Bazley's bounds for two particles on a sphere around a magnetic monopole, with softened dipolar repulsion

Two charged particles on a sphere that is pierced evenly by six flux quanta have H = ½(π₁² + π₂²) + V, with V = 80/(1 + r³) along the chord r, for unit radius. The π are kinetic momenta, every Landau level is kept, and there is no Zeeman term. E is the lowest level with total angular momentum 0, whose states are spatially symmetric.

Bounds are rounded outwards (lower ones down, upper ones up). Gaps come from the printed numbers.

Write the state as f(r) times the free state in the lowest Landau level. On f, H = 3 + K + V, and means ⟨…⟩ have the weight r¹³ on [0, 2]. Here Krᵏ = ¼k(k + 14) rᵏ − k(k + 12) rᵏ⁻², so Kr² = −28 + 8r² and Kr⁴ = −64r² + 18r⁴. ⟨Krᵏ⟩ = 0 and ⟨r⟩ = 28/15 give ⟨r²⟩ = 7/2, ⟨r³⟩ = 112/17, ⟨r⁴⟩ = 112/9, ⟨r⁵⟩ = 448/19, ⟨r⁶⟩ = 224/5, ⟨r⁷⟩ = 256/3, ⟨r⁸⟩ = 1792/11, ⟨r⁹⟩ = 7168/23 and ⟨r¹¹⟩ = 28672/25.

K has eigenfunctions f₀ = 1, f₁ = 1 − (2/7)r² and f₂ = 1 − (9/14)r² + (45/448)r⁴, at 0, 8 and 18, and ⟨f₁²⟩ = ⟨1 − (4/7)r² + (4/49)r⁴⟩ = 1 − 2 + 64/63 = 1/63 and ⟨f₂²⟩ = ⟨1 − (9/7)r² + (963/1568)r⁴ − (405/3136)r⁶ + (2025/200704)r⁸⟩ = 1 − 9/2 + 107/14 − 81/14 + 2025/1232 = 1/1232. If P projects on the first n, Schwarz's inequality gives Bazley's V ≥ P(PV⁻¹P)⁻¹P. K plus this smaller operator is an n × n matrix with all other levels untouched, so its levels are lower bounds. V⁻¹ = (1 + r³)/80 needs
⟨f₀|1 + r³|f₀⟩ = ⟨1 + r³⟩ = 1 + 112/17 = 129/17
⟨f₀|1 + r³|f₁⟩ = ⟨1 − (2/7)r² + r³ − (2/7)r⁵⟩ = 1 − 1 + 112/17 − 128/19 = −48/323
⟨f₁|1 + r³|f₁⟩ = ⟨1 − (4/7)r² + r³ + (4/49)r⁴ − (4/7)r⁵ + (4/49)r⁷⟩ = 13733/142443
⟨f₀|1 + r³|f₂⟩ = ⟨1 − (9/14)r² + r³ + (45/448)r⁴ − (9/14)r⁵ + (45/448)r⁷⟩ = 4/2261
⟨f₁|1 + r³|f₂⟩ = ⟨1 − (13/14)r² + r³ + (891/3136)r⁴ − (13/14)r⁵ − (45/1568)r⁶ + (891/3136)r⁷ − (45/1568)r⁹⟩ = −2076/364021
⟨f₂|1 + r³|f₂⟩ = ⟨1 − (9/7)r² + r³ + (963/1568)r⁴ − (9/7)r⁵ − (405/3136)r⁶ + (963/1568)r⁷ + (2025/200704)r⁸ − (405/3136)r⁹ + (2025/200704)r¹¹⟩ = 282035/64067696.
Normalized, V⁻¹ ≈ [[0.09485, −0.01474, 0.0007762], [−0.01474, 0.07592, −0.01986], [0.0007762, −0.01986, 0.06779]], which is inverted before rounding.
n = 1 gives the level 80/(129/17) ≈ 10.543, but f₁ stays at 8, so only E − 3 ≥ 8.
For n = 2, inverting and adding K gives [[10.871, 2.111], [2.111, 21.581]], with lowest eigenvalue 16.226 − √(5.355² + 2.111²) ≈ 10.470 < 18, so E − 3 ≥ 10.469.
For n = 3, inverting and adding K gives [[10.889, 2.255, 0.536], [2.255, 22.731, 4.290], [0.536, 4.290, 34.001]], with lowest eigenvalue 10.471 < 30, so E − 3 ≥ 10.471.

Rayleigh–Ritz in the same functions gives upper bounds. Here are the bounds on E − 3, with gaps relative to V's shift of this level, about 10.5.
n | lower | upper | gap
1 | 8.000 | 10.891 | 28%
2 | 10.4696 | 10.4746 | 0.048%
4 | 10.47117878 | 10.47117939 | 5.8×10⁻⁶%
8 | 10.47117916066 | 10.47117916070 | 3.8×10⁻¹⁰%
Altogether 13.47117916066 ≤ E ≤ 13.47117916070.